Quantum energy of scalar vibrations on the trellis lattice with two types of bond at T = 1/10

The infinite trellis lattice has sites A and B in each cell (r₁,r₂). With a bare letter meaning cell 0, the bonds of type 1 are the translates of A–B, A–B(−1,0) and A–B(0,−1); those of type 2 are the translates of A–A(1,0) and B–B(1,0). Each site has one displacement u, with mass 2 on A and 1 on B and a pinning energy (1/2)u². Bonds have energy ½κ(u − u′)², with κ = 3 on type 1 and 1 on type 2. With ħ and Boltzmann's constant 1, bound W, the excess of the quantum over the classical mean energy per mode.

Bounds are rounded outwards (lower ones down, upper ones up), and the gaps between them come from the printed numbers. The factor by which the site weights grow is rounded up to a multiple of 1/2.

W is the mean of g = T(y coth y − 1), y = 5√x, over the eigenvalues x = ω² of D, the matrix of force constants with each row divided by the mass of its site. As a sum of 2Tx/(x + ν²) over Matsubara frequencies ν, g(x) has derivatives of alternating sign. The absolute entries of D map the site weights (3, 7) to (105/2, 125), at most 18 times as much, so x ≤ 18, and pinning gives x ≥ 1/2.

Site A has three springs of 3 to mass 1 and two springs of 1 to mass 2, so Dᵢᵢ = 6 and (D²)ᵢᵢ = 6² + 3×9/2 + 2×1/4 = 50.
Site B has three springs of 3 to mass 2 and two springs of 1 to mass 1, so Dᵢᵢ = 12 and (D²)ᵢᵢ = 12² + 3×9/2 + 2×1 = 319/2.

For k = 0, 1, …, the moments mₖ = ⟨xᵏ⟩ begin 1, 9, 419/4, 5427/4, 294135/16, 4069089/16, 113828491/32, 1603011663/32. The means of (18 − x)xᵏ begin 9, 229/4, 2115/4, 96609/16, 1225341/16, 32658713/32. Those of (x − 1/2)xᵏ begin 17/2, 401/4, 10435/8, 283281/16, 7844043/32, 54879701/16, and with both factors 211/4, 4001/8, 92379/16, 2354073/32.

A Gauss, Radau or Lobatto rule replaces the spectrum by a few weighted nodes with the same moments up to order K, fixing none, one or both ends of x's range as nodes. The others are the roots of a polynomial that is orthogonal under the weight which vanishes at those ends. The rule integrates a Hermite interpolant of g, whose remainder has one sign, so rules with a node at 1/2 give lower bounds and the others upper bounds.
K = 1: Lobatto gives (18/35) g(1/2) + (17/35) g(18) ≈ 0.1307 + 0.9818, so W ≥ 1.112.
   Gauss gives g(9), so W ≤ 1.401.
K = 2: Radau gives (95/384) g(1/2) + (289/384) g(401/34) ≈ 0.06288 + 1.21706, so W ≥ 1.279.
   Radau gives (324/419) g(229/36) + (95/419) g(18) ≈ 0.8978 + 0.4583, so W ≤ 1.357.
K = 3: Lobatto gives 0.17866 g(1/2) + 0.68946 g(4001/422) + 0.13188 g(18) ≈ 0.0454 + 0.9925 + 0.2666, so W ≥ 1.304.
   Gauss, from the roots of 380x² − 6624x + 19811, gives 0.4709 g(3.834) + 0.5291 g(13.60) ≈ 0.414 + 0.923, so W ≤ 1.337.
K = 4: Radau, from the roots of 16594x² − 315671x + 1176614, gives 0.072142 g(1/2) + 0.44827 g(5.0884) + 0.479587 g(13.9348) ≈ 0.01834 + 0.46077 + 0.84717, so W ≥ 1.3262.
   Radau, from the roots of 94796x² − 1540584x + 4230561, gives 0.428723 g(3.49974) + 0.5304 g(12.75) + 0.04092 g(18) ≈ 0.35815 + 0.89391 + 0.08271, so W ≤ 1.3348.
K = 5: Lobatto, from the roots of 435496x² − 7943814x + 27648951, gives 0.05844 g(1/2) + 0.4350 g(4.683) + 0.49168 g(13.558) + 0.01486 g(18) ≈ 0.0149 + 0.4272 + 0.8560 + 0.0300, so W ≥ 1.3281.
   Gauss, from the roots of 590372x³ − 13980384x² + 90260931x − 148890366, gives 0.263156 g(2.54487) + 0.291815 g(7.02110) + 0.445029 g(14.1147) ≈ 0.1836 + 0.3574 + 0.7915, so W ≤ 1.3325.

Gaps are relative to the last row's midpoint, W ≈ 1.33, and some odd K are skipped.
K | W ≥ | W ≤ | gap/W
6 | 1.3297 | 1.3320 | 0.17%
7 | 1.3302 | 1.3316 | 0.11%
8 | 1.33093 | 1.33145 | 0.039%
10 | 1.33111 | 1.33129 | 0.014%
12 | 1.331203 | 1.331251 | 0.0036%
14 | 1.331219 | 1.331236 | 0.0013%
16 | 1.3312274 | 1.3312325 | 0.00038%
18 | 1.3312293 | 1.3312310 | 0.00013%
19 | 1.3312297 | 1.3312308 | 8.3×10⁻⁵%
These rules and 20 exact moments took 0.2 s. The Wigner–Kirkwood series begins 15/2 − 10475/72 + 125625/28 − 306390625/2016 ≈ −147631, with growing terms. Over a range of T, K = 8 gives:
T | W ≥ | W ≤
2/5 | 1.041378 | 1.041390
1/5 | 1.23146 | 1.23173
1/10 | 1.33093 | 1.33145
1/20 | 1.38092 | 1.38145
1/40 | 1.40592 | 1.40645

Taking diagonal elements on B alone, with moments 1, 12, 319/2, 4365/2, 60465/2, 3375153/8, …, bounds its kinetic energy per coordinate: 0.84633000 ≤ ⟨p²/2m⟩ ≤ 0.84633033, where classically it is 1/20.